Slicing a valley into transverse oscillators

(a) A particle in two dimensions has H = −∇² + V with V = x⁴/2 + x²/2 + (3x² + 3)²y² (ħ²/2m = 1). E₀ is its lowest energy. Bound E₀ from below by solving for y at fixed x, and from above by a trial state.
(b) As in (a), with V = x⁴/2 + 2x² + (3x² + 3)²y².
(c) As in (a), with V = x⁴/2 + 4x² + (3x² + 3)²y².

Bounds are rounded outwards (lower ones down, upper ones up). Gaps and percentages come from the rounded numbers as printed.

(a) At fixed x the y oscillator has energy at least 3x² + 3. So E₀ is at least the lowest level of a particle on the line, for which now V = x⁴/2 + 7x²/2 + 3. Its ground state is even, so work on x > 0. For real W(x), integrating ‖ψ′ + Wψ‖² by parts gives H = A†A + U, with A = d/dx + W and U = V + W′ − W² (W(0) = 0 leaves no boundary term). As A†A ≥ 0, E₀ ≥ inf U, and a number lies under U if the difference can be written with no negative term.

With W = ax, U = x⁴/2 + (7/2 − a²)x² + a + 3, and inf U is largest near a = 1.94. For W = 19x/10,
  W′ = 19/10 and W² = 361x²/100
  U = x⁴/2 − 11x²/100 + 49/10
  U − 3131/640 = x⁴/2 − 11x²/100 + 1/128 = (1/2)(x² − 1/8)² + 3x²/200 ≥ 0
so E₀ ≥ 3131/640 > 4.892.

With W = bx² + ax, U = (1/2 − b²)x⁴ − 2abx³ + (7/2 − a²)x² + 2bx + a + 3, and inf U is largest near a = 1.94 and b = 0.0883. For W = x²/10 + 29x/15,
  W′ = x/5 + 29/15 and W² = x⁴/100 + 29x³/75 + 841x²/225
  U = 49x⁴/100 − 29x³/75 − 107x²/450 + x/5 + 74/15
  U − 74/15 = 49x⁴/100 − 29x³/75 − 107x²/450 + x/5 = (49/100)x²(x − 2/3)² + (4/15)x(x − 41/48)² + 47x/8640 ≥ 0
so E₀ ≥ 74/15 > 4.933.

Upper bound, in the plane. Under ψ², let x and y be independent Gaussians with variances α and β, and means 0. The Gaussian has ⟨H⟩ = 1/(4α) + 1/(4β) + 3α²/2 + α/2 + β(27α² + 18α + 9), and α = 1/4 and β = 1/8 give E₀ ≤ 1 + 2 + 7/32 + 243/128 = 655/128 < 5.118.

So 4.933 ≤ E₀ ≤ 5.118, a gap of 3.7% of the zero-point energy. Numerically (uncertified) E₀ ≈ 5.0028. On the same scale the lower bounds 4.892 and 4.933 miss it by 2.2% and 1.4%, and the upper by 2.3%. The problem on the line has its level near 4.9667, so slicing causes 52% of the best lower bound's miss.

(b) At fixed x the y oscillator has energy at least 3x² + 3. So E₀ is at least the lowest level of a particle on the line, for which now V = x⁴/2 + 5x² + 3.

With W = ax, U = x⁴/2 + (5 − a²)x² + a + 3, and inf U is largest near a = 2.28. For W = 23x/10,
  W′ = 23/10 and W² = 529x²/100
  U = x⁴/2 − 29x²/100 + 53/10
  U − 1051/200 = x⁴/2 − 29x²/100 + 9/200 = (1/2)(x² − 3/10)² + x²/100 ≥ 0
so E₀ ≥ 1051/200 = 5.255.

With W = bx² + ax, U = (1/2 − b²)x⁴ − 2abx³ + (5 − a²)x² + 2bx + a + 3, and inf U is largest near a = 2.28 and b = 0.0704. For W = 7x²/100 + 57x/25,
  W′ = 7x/50 + 57/25 and W² = 49x⁴/10000 + 399x³/1250 + 3249x²/625
  U = 4951x⁴/10000 − 399x³/1250 − 124x²/625 + 7x/50 + 132/25
  U − 132/25 = x(x − 2/3)²(4951x/10000 + 63/200) + 389x³/15000 + 7x²/4500 ≥ 0
so E₀ ≥ 132/25 = 5.28.

Upper bound, in the plane. The Gaussian has ⟨H⟩ = 1/(4α) + 1/(4β) + 3α²/2 + 2α + β(27α² + 18α + 9), and α = 1/5 and β = 1/8 give E₀ ≤ 5/4 + 2 + 23/50 + 171/100 = 271/50 = 5.42.

So 5.280 ≤ E₀ ≤ 5.420, a gap of 2.6% of the zero-point energy. Numerically (uncertified) E₀ ≈ 5.3381. On the same scale the lower bounds 5.255 and 5.280 miss it by 1.6% and 1.1%, and the upper by 1.5%. The problem on the line has its level near 5.3060, so slicing causes 55% of the best lower bound's miss.

(c) At fixed x the y oscillator has energy at least 3x² + 3. So E₀ is at least the lowest level of a particle on the line, for which now V = x⁴/2 + 7x² + 3.

With W = ax, U = x⁴/2 + (7 − a²)x² + a + 3, and inf U is largest near a = 2.68. For W = 8x/3,
  W′ = 8/3 and W² = 64x²/9
  U = x⁴/2 − x²/9 + 17/3
  U − 283/50 = x⁴/2 − x²/9 + 1/150 = (1/2)(x² − 1/9)² + 1/2025 ≥ 0
so E₀ ≥ 283/50 = 5.66.

With W = bx² + ax, U = (1/2 − b²)x⁴ − 2abx³ + (7 − a²)x² + 2bx + a + 3, and inf U is largest near a = 2.68 and b = 0.0559. For W = 3x²/50 + 67x/25,
  W′ = 3x/25 + 67/25 and W² = 9x⁴/2500 + 201x³/625 + 4489x²/625
  U = 1241x⁴/2500 − 201x³/625 − 114x²/625 + 3x/25 + 142/25
  U − 142/25 = x(x − 2/3)²(1241x/2500 + 28511/322500) + (1083/4300)x(x − 484/855)² ≥ 0
so E₀ ≥ 142/25 = 5.68.

Upper bound, in the plane. The Gaussian has ⟨H⟩ = 1/(4α) + 1/(4β) + 3α²/2 + 4α + β(27α² + 18α + 9), and α = 1/6 and β = 7/48 give E₀ ≤ 3/2 + 12/7 + 17/24 + 119/64 = 7771/1344 < 5.782.

So 5.680 ≤ E₀ ≤ 5.782, a gap of 1.8% of the zero-point energy. Numerically (uncertified) E₀ ≈ 5.7251. On the same scale the lower bounds 5.660 and 5.680 miss it by 1.1% and 0.79%, and the upper by 0.99%. The problem on the line has its level near 5.6970, so slicing causes 62% of the best lower bound's miss.